Which excitation classes a density-matrix bound needs: the thiocyanate ion (NCS⁻), (10e, 9o)

The model geometry is linear, with these bond lengths in Å: C–S 1.66; C–N 1.18. H is the Coulomb Hamiltonian of 10 electrons in the 9 natural orbitals of a ¹A₁ CASSCF/cc-pVDZ solution, with 10 inner orbitals (6 a₁, 2 b₁, 2 b₂) kept full. This finite model is defined by its integrals in double precision, and its lower bounds say nothing about the continuum.

Orbitals (C2v labels; main atomic weights):
1 (a₁): mainly s (σ); N 2s 78%, N 2p 9%
2 (a₁): σ(C–S); S 3p 44%, C 2s 30%
3 (a₁): σ(C–N); N 2p 61%, C 2p 23%
4 (b₁), 5 (b₂): π(C–N); N 2p 58%, C 2p 40%
6 (b₁), 7 (b₂): π*(C–N); C 2p 52%, N 2p 41%
8 (a₁): σ*(C–S, C–N); C 2s 46%, S 3p 18%, N 2p 18%
9 (a₁): σ*(C–S, C–N); C 2p 42%, S 3p 28%

The determinant Φ with occupations |222220000⟩ lies at −489.8918 hartree. E is H's lowest singlet eigenvalue, in millihartree (mEh) from there, and −E will be called the correlation energy. If operators are sorted by whether each index is filled or empty in Φ, which classes tighten the lower bound?

Energy bounds are rounded outwards (lower ones down, upper ones up). The gaps and percentages that follow come from the printed numbers.

⟨H⟩ is linear in the one- and two-electron density matrices (the moments), so its minimum under conditions that every state obeys is a lower bound, here certified in interval arithmetic. The minimizing moments are called the optimum. With annihilators a, occupations n = a†a and their total N, ⟨B†B⟩ ≥ 0 for any linear combination B of monomials aa (D), a†a† (Q) or a†a (G). For aaa (T1) or a†aa (T2), the three-electron terms cancel in ⟨B†B + BB†⟩ ≥ 0. The moments are spin-invariant, and obey the sum rules ⟨X(N − 10)⟩ = ⟨XS_z⟩ = 0 for X = 1 or a†a.

Full CI (1,436 ¹A₁ functions) gives a state Ψ with the leading weights |222220000⟩ 0.927, |222111100⟩ 0.017, |222022000⟩ 0.013, |222200200⟩ 0.013, |221121010⟩ 0.0049, |221210110⟩ 0.0049 and occupations 1.995, 1.982, 1.979, 1.945, 1.945, 0.058, 0.058, 0.024, 0.014. Ψ proves E ≤ −140.798 and is numerically exact, so a lower bound's gap to that is its own slack. DQG gives E ≥ −157.16 in 0.3 s, a gap of 16.362 mEh, or 12% of the correlation energy.

Write o for an annihilator on the filled orbitals 1, 2, 3, 4 and 5, and v for one on the empty 6, 7, 8 and 9. The column Φ has ⟨B†B⟩, or ⟨B†B + BB†⟩, in Φ for a monomial B on distinct spin orbitals. Moments are uncertified. Barring one class of monomials from the B of DQG gives:
class | monomials | Φ | E ≥ without it | factor on the gap
oo (D) | C(10,2) = 45 | 1 | −161.2 | ×1.25
ov (D) | 10×8 = 80 | 0 | −157.46 | ×1.02
vv (D) | C(8,2) = 28 | 0 | −161.3 | ×1.25
o†o† (Q) | C(10,2) = 45 | 0 | −171.0 | ×1.85
o†v† (Q) | 10×8 = 80 | 0 | −162.5 | ×1.33
v†v† (Q) | C(8,2) = 28 | 1 | −168.4 | ×1.69
o†o (G) | 10×10 = 100 | 0 | −245.3 | ×6.39
o†v (G) | 10×8 = 80 | 0 | −941 | ×48.9
v†o (G) | 8×10 = 80 | 1 | −869 | ×44.5
v†v (G) | 8×8 = 64 | 0 | −228.6 | ×5.37

Without vv, the optimum violates D, for example on orbitals 5 [π(C–N)], 7 [π*(C–N)] and 9 [σ*(C–S, C–N)]. Take B₁ = a₅↓a₅↑, B₂ = a₇↓a₇↑ and B₃ = a₉↓a₉↑.
rounded mean of | Ψ | optimum
B₁†B₁ = n₅↑n₅↓ | 0.9598 | 0.9568
B₂†B₂ = n₇↑n₇↓ | 0.0159 | 0.0166
B₃†B₃ = n₉↑n₉↓ | 0.0030 | 0.0030
B₁†B₂ = a†₅↑a†₅↓a₇↓a₇↑ | −0.1145 | −0.1241
B₁†B₃ = a†₅↑a†₅↓a₉↓a₉↑ | −0.0036 | −0.0194
B₂†B₃ = a†₇↑a†₇↓a₉↓a₉↑ | 0.0011 | −0.0047
For B = B₁ + 5B₂ + 4B₃, the last column gives ⟨B†B⟩ = 0.9568 + 25×0.0166 + 16×0.0030 − 10×0.1241 − 8×0.0194 − 40×0.0047 = −0.1644, against 0.2755 in Ψ.

Without o†o†, the optimum violates Q, for example on orbitals 4 [π(C–N)] and 6 [π*(C–N)]. Take B₁ = a†₆↑a†₆↓ and B₂ = a†₄↑a†₄↓.
rounded mean of | Ψ | optimum
B₁†B₁ = (1−n₆↑)(1−n₆↓) = 1 − n₆↑ − n₆↓ + n₆↑n₆↓ | 0.958 | 0.953
B₂†B₂ = (1−n₄↑)(1−n₄↓) = 1 − n₄↑ − n₄↓ + n₄↑n₄↓ | 0.014 | 0.009
B₁†B₂ = a₆↓a₆↑a†₄↑a†₄↓ = a†₄↑a†₄↓a₆↓a₆↑ | −0.114 | −0.132
In the last column the cross term's size exceeds the Cauchy–Schwarz limit √(0.953×0.009) = 0.093. For B = B₁ + 5B₂, ⟨B†B⟩ = 0.953 + 25×0.009 − 10×0.132 = −0.142, against 0.168 in Ψ.

Without o†v, the optimum violates G, for example on orbitals 4, 5 [π(C–N)] and 6, 7 [π*(C–N)]. Take B₁ = a†₇↑a₅↑, B₂ = a†₄↑a₆↑ and B₃ = a†₄↓a₆↓.
rounded mean of | Ψ | optimum
B₁†B₁ = n₅↑(1−n₇↑) = n₅↑ − n₅↑n₇↑ | 0.969 | 0.847
B₂†B₂ = (1−n₄↑)n₆↑ = n₆↑ − n₄↑n₆↑ | 0.025 | 0.144
B₃†B₃ = (1−n₄↓)n₆↓ = n₆↓ − n₄↓n₆↓ | 0.025 | 0.144
B₁†B₂ = a†₅↑a₇↑a†₄↑a₆↑ = a†₄↑a†₅↑a₇↑a₆↑ | −0.048 | −0.348
B₁†B₃ = a†₅↑a₇↑a†₄↓a₆↓ = a†₄↓a†₅↑a₇↑a₆↓ | −0.076 | −0.348
B₂†B₃ = a†₆↑a₄↑a†₄↓a₆↓ = −a†₄↓a†₆↑a₆↓a₄↑ | 0.010 | 0.000
For B = B₁ + B₂ + B₃, the last column gives ⟨B†B⟩ = 0.847 + 0.144 + 0.144 − 2×0.348 − 2×0.348 + 2×0.000 = −0.257, against 0.791 in Ψ.

Now add one three-index class to DQG. An eigenvalue is the least value of a condition's mean square over B with coefficients of norm 1, here at the DQG optimum (– if above −10⁻⁵).
class | monomials | Φ | eigenvalue | E ≥ | gap closed
ooo (T1) | C(10,3) = 120 | 1 | – | −157.16 | 0%
oov (T1) | C(10,2)×8 = 360 | 0 | −0.0039 | −154.12 | 19%
ovv (T1) | 10×C(8,2) = 280 | 0 | −0.0042 | −154.88 | 14%
vvv (T1) | C(8,3) = 56 | 1 | – | −157.16 | 0%
o†oo (T2) | 10×C(10,2) = 450 | 0 | −0.0012 | −156.91 | 1.5%
o†ov (T2) | 10×10×8 = 800 | 0 | −0.0050 | −152.94 | 26%
o†vv (T2) | 10×C(8,2) = 280 | 1 | – | −157.16 | 0%
v†oo (T2) | 8×C(10,2) = 360 | 1 | – | −157.16 | 0%
v†ov (T2) | 8×10×8 = 640 | 0 | −0.0038 | −155.28 | 11%
v†vv (T2) | 8×C(8,2) = 224 | 0 | −0.0020 | −157.07 | 0.6%

Within o†ov, the DQG optimum violates T2, for example on orbitals 2 [σ(C–S)], 4 [π(C–N)], 6 [π*(C–N)] and 9 [σ*(C–S, C–N)]. Take B₁ = a†₄↓a₆↓a₂↑ and B₂ = a†₂↓a₉↓a₂↑ (braces are anticommutators).
rounded mean of | Ψ | DQG
{B₁†, B₁} = n₂↑(1−n₄↓)n₆↓ + (1−n₂↑)n₄↓(1−n₆↓) = n₄↓ − n₂↑n₄↓ + n₂↑n₆↓ − n₄↓n₆↓ | 0.0321 | 0.0301
{B₂†, B₂} = n₂↑(1−n₂↓)n₉↓ + (1−n₂↑)n₂↓(1−n₉↓) | 0.0031 | 0.0002
{B₁†, B₂} = −[n₂↑ + (1−n₂↑)]a†₂↓a†₆↓a₉↓a₄↓ = −a†₂↓a†₆↓a₉↓a₄↓ | −0.0050 | −0.0071
In the last column the cross term's size exceeds the Cauchy–Schwarz limit √(0.0301×0.0002) = 0.0025. For B = B₁ + 3B₂, ⟨B†B + BB†⟩ = 0.0301 + 9×0.0002 − 6×0.0071 = −0.0107, against 0.0300 in Ψ. Alone, this 2×2 block gives E ≥ −157.02, closing 0.9% of the gap.

Two classes in the same B also bring their cross terms. The best six of the 21 pairs within T1 or T2:
pair | their separate shares | E ≥ | gap closed
o†oo with v†ov | 1.5% and 11% | −149.50 | 47%
o†ov with v†vv | 26% and 0.6% | −149.52 | 47%
o†ov with v†oo | 26% and 0% | −150.28 | 42%
o†ov with v†ov | 26% and 11% | −151.26 | 36%
oov with ovv | 19% and 14% | −151.27 | 36%
ooo with ovv | 0% and 14% | −151.33 | 36%

Across o†oo and v†ov, the DQG optimum violates T2, for example on orbitals 2 [σ(C–S)], 3 [σ(C–N)] and 9 [σ*(C–S, C–N)]. Take B₁ = a†₉↓a₉↑a₂↑ and B₂ = a†₂↓a₃↑a₂↑.
rounded mean of | Ψ | DQG
{B₁†, B₁} = n₂↑n₉↑(1−n₉↓) + (1−n₂↑)(1−n₉↑)n₉↓ = n₉↓ + n₂↑n₉↑ − n₂↑n₉↓ − n₉↑n₉↓ | 0.0037 | 0.0039
{B₂†, B₂} = n₂↑(1−n₂↓)n₃↑ + (1−n₂↑)n₂↓(1−n₃↑) | 0.0022 | −0.0001
{B₁†, B₂} = [n₂↑ + (1−n₂↑)]a†₂↓a†₉↑a₉↓a₃↑ = a†₂↓a†₉↑a₉↓a₃↑ | 0.0013 | 0.0023
The last column's −0.0001 for B₂ is already impossible, and the cross term makes it worse. For B = B₁ − 2B₂, ⟨B†B + BB†⟩ = 0.0039 − 4×0.0001 − 4×0.0023 = −0.0057, against 0.0073 in Ψ. Alone, this 2×2 block gives E ≥ −157.06, closing 0.6% of the gap.

Across o†ov and v†vv, the DQG optimum violates T2, for example on orbitals 2 [σ(C–S)], 3 [σ(C–N)] and 8, 9 [σ*(C–S, C–N)]. Take B₁ = a†₃↓a₈↑a₂↑, B₂ = a†₂↓a₈↑a₃↑ and B₃ = a†₉↓a₉↑a₈↑.
rounded mean of | Ψ | DQG
{B₁†, B₁} = n₂↑(1−n₃↓)n₈↑ + (1−n₂↑)n₃↓(1−n₈↑) = n₃↓ − n₂↑n₃↓ + n₂↑n₈↑ − n₃↓n₈↑ | 0.0075 | 0.0060
{B₂†, B₂} = (1−n₂↓)n₃↑n₈↑ + n₂↓(1−n₃↑)(1−n₈↑) | 0.0055 | 0.0042
{B₃†, B₃} = n₈↑n₉↑(1−n₉↓) + (1−n₈↑)(1−n₉↑)n₉↓ | 0.0024 | 0.0027
{B₁†, B₂} = −[n₈↑ + (1−n₈↑)]a†₂↑a†₂↓a₃↓a₃↑ = −a†₂↑a†₂↓a₃↓a₃↑ | −0.0014 | −0.0032
{B₁†, B₃} = −[n₈↑ + (1−n₈↑)]a†₂↑a†₉↓a₉↑a₃↓ = −a†₂↑a†₉↓a₉↑a₃↓ | −0.0013 | −0.0023
{B₂†, B₃} = −[n₈↑ + (1−n₈↑)]a†₃↑a†₉↓a₉↑a₂↓ = −a†₃↑a†₉↓a₉↑a₂↓ | −0.0013 | −0.0023
For B = B₁ + B₂ + B₃, the last column gives ⟨B†B + BB†⟩ = 0.0060 + 0.0042 + 0.0027 − 2×0.0032 − 2×0.0023 − 2×0.0023 = −0.0027, against 0.0074 in Ψ. Alone, this 3×3 block gives E ≥ −157.11, closing 0.3% of the gap.

From the best pair, classes are added according to the eigenvalue that they expose at the last optimum.
added | eigenvalue | spin-adapted operators | E ≥ | gap over −E | DQG gap closed | seconds
o†oo, v†ov | −0.0052 | 415 | −149.50 | 6.2% | 47% | 0.6
o†vv | −0.0037 | 525 | −145.76 | 3.5% | 70% | 0.8
o†ov | −0.0016 | 825 | −143.95 | 2.2% | 81% | 2.1
v†vv | −0.00076 | 913 | −142.392 | 1.1% | 90% | 2.7
v†oo | −0.00027 | 1053 | −141.637 | 0.60% | 95% | 3.2
ooo, oov, ovv, vvv | not calculated | 1377 | −141.637 | 0.60% | 95% | 3.7

With 30% of the operators, o†oo and v†ov bring 49% of what all of T1 and T2 bring.